A particle in a polyomino of 20 squares

· · · · A · · ·
· · B · C D · ·
· E F G H I J K
L M N O P Q R ·
· · S · · · · ·
· · T · · · · ·

A to T are unit squares. Bound the lowest eigenvalue λ of the continuum −∇² in the lettered region, with ψ = 0 on its walls. Which shared edges matter most to the lower bound?

Bounds are rounded outwards (lower ones down, upper ones up). Gaps and losses come from the printed bounds.

Enlarging the region lowers λ, so the enclosing 8×6 box gives λ ≥ π²(1/64 + 1/36) ≥ 0.4283. Rounding it into a disc of the same area 20 also lowers it (Faber–Krahn), so λ ≥ 2.4048²π/20 ≥ 0.9084. Along a wall-to-wall chord of length ℓ, the kinetic energy is at least π²/ℓ² per unit probability. Summed over the axis-parallel chords through a point, 1/ℓ² is 1/49 + 1/25 = 74/1225 in F and N; 1/49 + 1/16 = 65/784 in H and P; 1/49 + 1/9 = 58/441 in I and Q; 1/49 + 1/4 = 53/196 in E, G, J, M, O and R; 1/16 + 1/4 = 5/16 in C; 1/9 + 1/4 = 13/36 in D; and no less in A, B, K, L, S and T. So λ ≥ 74π²/1225 ≥ 0.5962.

The inscribed 6×2 rectangle EFGHIJMNOPQR gives λ ≤ 5π²/18 ≤ 2.742. A better trial state mixes the normalized ground states of three rectangles, each extended by zero: u₁ on EFGHIJMNOPQR (6×2, level 2.742), u₂ on CDHIPQ (2×3, level 3.565) and u₃ on BFNST (1×5, level 10.27). Where they overlap, (∫uᵢuⱼ, ∫∇uᵢ·∇uⱼ) is (0.502, 0.689) for u₁u₂; (0.269, 0.181) for u₁u₃. These are rounded to the safe side, and ψ = 10u₁ + 5u₂ + u₃ has ∫ψ² ≥ 181.58 and ∫|∇ψ|² ≤ 446.115, so λ ≤ 2.457.

Hersch's method gives each shared edge its own number p, and adds p∫ψ² over that edge to the energy on one side and −p∫ψ² on the other, which changes nothing in total. Each square then separates into intervals with these Robin coefficients at their ends (∞ at walls), and λ is at least the lowest square's level. The table gives each interval's two coefficients and its ground state, with rounded constants and coordinates measured within the square, and adds up the exact levels, each rounded down.

square | x ends: ground state | y ends: ground state | level ≥
A | (∞, ∞): sin(πx) | (−2.83, ∞): sinh(2.81(1−y)) | 9.869 − 7.894 = 1.975
B | (∞, ∞): sin(πx) | (−2.83, ∞): sinh(2.81(1−y)) | 9.869 − 7.894 = 1.975
C | (∞, 0.25): sin(1.72x) | (−1.13, 2.83): sinh(0.989(1−y) + 0.36) | 2.942 − 0.978 = 1.964
D | (−0.25, ∞): sin(1.39(1−x)) | (−0.99, ∞): sin(0.173(1−y)) | 1.941 + 0.029 = 1.970
E | (∞, −1.05): sinh(0.389x) | (−0.16, ∞): sin(1.46(1−y)) | −0.152 + 2.136 = 1.984
F | (1.05, −0.12): cos(0.779x − 0.93) | (−0.02, 2.83): sin(1.16(1−y) + 0.39) | 0.607 + 1.353 = 1.960
G | (0.12, −0.73): cosh(0.929x + 0.13) | (0.19, ∞): sin(1.68(1−y)) | −0.864 + 2.833 = 1.969
H | (0.73, 0.1): cos(0.836x − 0.72) | (0.39, 1.13): cos(1.12y − 0.33) | 0.699 + 1.260 = 1.959
I | (−0.1, 1.31): sin(0.870(1−x) + 0.59) | (0.42, 0.99): cos(1.10y − 0.37) | 0.757 + 1.206 = 1.963
J | (−1.31, 2.83): sinh(1.22(1−x) + 0.46) | (0.56, ∞): sin(1.86(1−y)) | −1.496 + 3.470 = 1.974
K | (−2.83, ∞): sinh(2.81(1−x)) | (∞, ∞): sin(πy) | −7.894 + 9.869 = 1.975
L | (∞, −2.83): sinh(2.81x) | (∞, ∞): sin(πy) | −7.894 + 9.869 = 1.975
M | (2.83, −1.07): sinh(0.902x + 0.33) | (∞, 0.16): sin(1.67y) | −0.815 + 2.777 = 1.962
N | (1.07, −0.16): cos(0.749x − 0.96) | (2.81, 0.02): sin(1.19y + 0.40) | 0.561 + 1.410 = 1.971
O | (0.16, −0.23): cosh(0.331x + 0.53) | (∞, −0.19): sin(1.44y) | −0.110 + 2.072 = 1.962
P | (0.23, 0.13): cos(0.589x − 0.37) | (∞, −0.39): sin(1.27y) | 0.347 + 1.622 = 1.969
Q | (−0.13, 0.73): cos(0.647x + 0.20) | (∞, −0.42): sin(1.25y) | 0.418 + 1.551 = 1.969
R | (−0.73, ∞): sin(0.876(1−x)) | (∞, −0.56): sin(1.10y) | 0.767 + 1.209 = 1.976
S | (∞, ∞): sin(πx) | (2.83, −2.81): sinh(2.81y + 2.8) | 9.869 − 7.896 = 1.973
T | (∞, ∞): sin(πx) | (∞, −2.83): sinh(2.81y) | 9.869 − 7.894 = 1.975

Hence λ ≥ 1.959, set by H. Subdividing tightens this. Each row below uses the optimal p on its grid for the lower bound, and Rayleigh–Ritz with piecewise biquadratic functions for the upper one. Graded parts grow as 1:3:5:… from both ends.

parts per side | numbers p | functions | lower | upper | gap/upper | time
1 | 25 | 51 | 1.965 | 2.154 | 8.8% | 9 ms
2 equal | 130 | 261 | 2.029 | 2.131 | 4.8% | 20 ms
4 equal | 580 | 1161 | 2.075 | 2.123 | 2.3% | 60 ms
8 equal | 2440 | 4881 | 2.098 | 2.120 | 1.0% | 0.4 s
8 graded | 2440 | 4881 | 2.106 | 2.118 | 0.57% | 0.2 s
16 graded | 10000 | 20001 | 2.1139 | 2.1170 | 0.15% | 1.2 s

The certificate's 1.959 closes 87% of the gap between Faber–Krahn's 0.9084 and the upper bound 2.1170.

The undivided squares give 1.965 with optimal p. Here one edge at a time is held at p = 0, a plain Neumann cut, and the others are re-optimized.

edge | size of its best p | λ ≥ | loss
C–H | 1.13 | 1.756 | 0.209
I–J | 1.31 | 1.784 | 0.181
D–I | 0.99 | 1.810 | 0.155
N–S | 2.81 | 1.827 | 0.138
B–F | 2.83 | 1.831 | 0.134
G–H | 0.74 | 1.832 | 0.133
H–P | 0.39 | 1.911 | 0.054
I–Q | 0.43 | 1.916 | 0.049
A–C | 2.83 | 1.920 | 0.045
M–N | 1.07 | 1.930 | 0.035
E–F | 1.05 | 1.930 | 0.035
Q–R | 0.74 | 1.937 | 0.028
J–K | 2.83 | 1.943 | 0.022
J–R | 0.56 | 1.949 | 0.016

No other edge costs more than the last row. The largest p, 2.83 at A–C (tied with four others), isn't the most needed: its two squares hold 3.9% of the best trial state, and those of C–H hold 27%.